Weighted clusters for the transverse-field Ising ferromagnet on a modulated body-centred cubic lattice, J = (−0.8, −0.3, −1), h = 5

Spins 1/2 with Pauli matrices X, Y, Z sit on an infinite body-centred cubic lattice with a periodic pattern of couplings. Its 3D cell has two sites (A1, A2), and A2(0,0,1) is A2 shifted by (0,0,1) cells. Each cell's eight bonds form three symmetry classes:
class 1, J₁ = −0.8: A1–A2, A1–A2(0,0,1) (making chains)
class 2, J₂ = −0.3: A1–A2(1,1,0), A1–A2(1,1,1) (making chains)
class 3, J₃ = −1: A1–A1(1,0,0), A1–A1(0,1,0), A2–A2(1,0,0), A2–A2(0,1,0) (making sheets)
H = Σ J ZᵢZⱼ − h Σ Xᵢ counts each bond once, with h = 5. Bound the ground-state energy per site, e.

Bounds are rounded outwards (lower ones down, upper ones up). Unless stated otherwise, gaps and percentages come from the printed numbers.

Let z₁, z₂, z₃ be the means of ⟨ZZ⟩ over each class and x that of ⟨X⟩ over the sites. Then e = −0.8 z₁ − 0.3 z₂ − 2z₃ − 5x. A site's X term anticommutes with its half of its bonds, of norm 3.1. Their squares add, so e ≥ −√(5² + 3.1²) ≥ −5.8831.

Any state bounds e from above. These repeat a unit along the given cell vectors, perhaps with commuting or disjoint gates on top, so that interval arithmetic can evaluate them on the infinite lattice.
optimized unit | repeated by | e ≤
two unentangled spins | (1,0,0) (0,1,0) (0,0,1) | −5.1161
two spins with 8 commuting gates exp(−iθSᶻSᶻ), one a bond, in local axes | (1,0,0) (0,1,0) (0,0,1) | −5.1721
one 16-site cluster | (2,0,0) (1,2,1) (1,2,−1) | −5.1481
one 16-site cluster joined by four 4-site gates | (2,2,0) (1,−1,1) (1,−1,−1) | −5.1657

For Anderson's cluster bound, spread one cell's total couplings, −1.6 for z₁, −0.6 for z₂, −4 for z₃ and −10 for x, over the matching terms in a cluster, to make an operator W. Averaged over its symmetry copies, ⟨W⟩ = 2e in the ground state, so e ≥ λ/2 for its lowest eigenvalue λ. The weights can be tuned, and other terms added with weights that cancel over equivalent places, since neither changes that average. These are five of 38 clusters tried with tuned weights, each the best trade-off of bound and simplicity in its size range, except IV, picked as a weaker contrast:
I, A1 with four of its eight neighbours and one further site: A1, A1(−1,0,0), A1(0,−1,0), A1(−1,−1,0), A2, A2(0,0,1)
II, A1 with six of its eight neighbours and one further site: A1, A1(−1,0,0), A1(0,−1,0), A1(−1,−1,0), A2, A2(0,0,1), A1(1,0,0), A1(0,1,0)
III, A1 with its eight neighbours and one further site: A1, A1(−1,0,0), A1(0,−1,0), A1(−1,−1,0), A2, A2(0,0,1), A1(1,0,0), A1(0,1,0), A2(1,1,0), A2(1,1,1)
IV, a class-3 square with six of its 22 neighbours and one further site: A1, A1(1,0,0), A1(1,1,0), A1(0,1,0), A1(−1,0,0), A1(0,−1,0), A1(−1,−1,0), A2(1,0,0), A2(0,1,0), A2(1,0,1), A2(0,1,1)
V, A1 with its eight neighbours and four further sites: A1, A1(−1,0,0), A1(0,−1,0), A1(−1,−1,0), A1(1,0,0), A1(0,1,0), A1(1,1,0), A2, A2(0,0,1), A2(1,1,0), A2(1,1,1), A1(1,−1,0), A1(−1,1,0)

The table has certified lower bounds on e, with the number of free weights in brackets. The gap is from a row's best bound to the best trial state's energy, relative to that energy's magnitude, 5.1721.
cluster | sites | bonds by class | equal weights | tuned weights | added pair terms | added three-site terms | gap | seconds
I | 6 | 2+2+4 | −5.4951 | −5.3971 (4) | −5.3971 (6) | none free | 4.4% | 0.2
II | 8 | 2+2+6 | −5.5069 | −5.3227 (6) | −5.3156 (16) | −5.3156 (28) | 2.8% | 0.9
III | 10 | 2+4+6 | −5.6377 | −5.2828 (8) | −5.2754 (29) | −5.2753 (91) | 2.0% | 20
IV | 11 | 4+4+8 | −5.4528 | −5.3262 (8) | −5.3171 (29) | −5.3169 (81) | 2.8% | 13
V | 13 | 4+4+12 | −5.4139 | −5.2652 (14) | −5.2535 (61) | not run | 1.6% | 56
On V, tuned weights close 61% of the gap from −5.4139 and added pair terms 4.8%. The 10 sites of III beat the 11 of IV by 0.0416.

Number the sites of III from 1 to 10. Each row's terms share its weight evenly.
for | terms | equal weight | mean in a ground state of that W | tuned weight
z₁ | 1–5, 1–6 | −1.6 | 0.532 | −1.6
z₂ | 1–9, 1–10 | −0.3 | 0.113 | −0.6
z₂ | 4–5, 4–6 | −0.3 | 0.375 | 0
z₃ | 1–2, 1–3 | −4/3 | 0.564 | −2
z₃ | 1–7, 1–8 | −4/3 | 0.436 | −1.8
z₃ | 2–4, 3–4 | −4/3 | 0.508 | −0.2
x | 1 | −1 | 0.539 | −6.2
x | 2, 3 | −2 | 0.770 | −1.5
x | 4 | −1 | 0.759 | 0
x | 5, 6 | −2 | 0.830 | −0.9
x | 7, 8 | −2 | 0.892 | −1.1
x | 9, 10 | −2 | 0.993 | −0.3
Equal weights let x be 0.539 on site 1 but 0.993 on the equivalent site 9. Tuning gives these two terms the weights −6.2 and −0.15, and both means become 0.882 in a mixture of the tuned W's lowest states. With these rounded weights, interval Cholesky factorization proves W ≥ −10.5688, so e ≥ −5.2844. The table's −5.2828 comes from a separate certificate, with the weights tuned to seven decimals.

That optimum still tells apart operators that the lattice makes equivalent. Added terms equalize the sets (a) and (b) in turn, each the best of up to four tried, using four of the 21 further free weights.
set | added terms | mean just before its turn | weight
(a) | Z₁Z₄ | 0.205 | −1
(a) | Z₂Z₈, Z₃Z₇ | 0.270 | 0.83
(a) | Z₅Z₉, Z₆Z₁₀ | 0.269 | 0.17
(b) | Y₁Y₄ | −0.035 | −0.57
(b) | Y₂Y₈, Y₃Y₇ | −0.022 | 0.51
(b) | Y₅Y₉, Y₆Y₁₀ | −0.028 | 0.06
The twelve earlier weights are now −1.6, −0.75, 0.15, −1.99, −1.99, −0.02, −7.32, −0.65, −0.54, −0.67, −0.62, −0.2. With this rounding, W ≥ −10.5525, so e ≥ −5.2763, a gain of 0.0081. With unrounded weights, the two steps bring 74% and 26% of the gain. The table's −5.2754 comes from a separate certificate, with all 29 free weights tuned to seven decimals.

The best lower bound is the table's entry for V with added pair terms, whose certificate isn't printed. So −5.2535 ≤ e ≤ −5.1721, which is 0.0560 to 0.1374 below the unentangled state's −5.1161. Quantum Monte Carlo on 1200 sites at temperature 1/10 gives an uncertified −5.1819 ± 0.0019, 88% of the way from the lower bound to the upper.
uncertified mean | optimum of cluster V | best trial state | difference × coefficient in e
z₁ | 0.2670 | 0.2891 | −0.0177
z₂ | 0.2329 | 0.2646 | −0.0095
z₃ | 0.2689 | 0.2994 | −0.0610
x | 0.8864 | 0.8525 | 0.1695
The last column adds up to 0.0813, which differs from cluster V's gap of 0.0814 as its optimum's means are only approximate.

Retuning cluster III, without added terms, at other values of h gives these bounds, beside its uncertified means:
h | e ≥ | z₁ | z₂ | z₃ | x
2 | −3.4255 | 0.89 | 0.89 | 0.89 | 0.33
3 | −3.8436 | 0.74 | 0.73 | 0.74 | 0.51
4 | −4.4657 | 0.50 | 0.46 | 0.50 | 0.73
6 | −6.1985 | 0.18 | 0.13 | 0.19 | 0.94
7 | −7.1528 | 0.13 | 0.08 | 0.14 | 0.96
9 | −9.1049 | 0.08 | 0.04 | 0.09 | 0.98
Used as a trial state at another h, the original ground state has energy e + (−x)(h − 5), which can't be below that row's bound. Since e ≤ −5.1721, h = 9 gives x ≤ (−9.1049 + 5.1721)/(−4) ≤ 0.984 and h = 4 gives x ≥ (−4.4657 + 5.1721)/1 ≥ 0.706.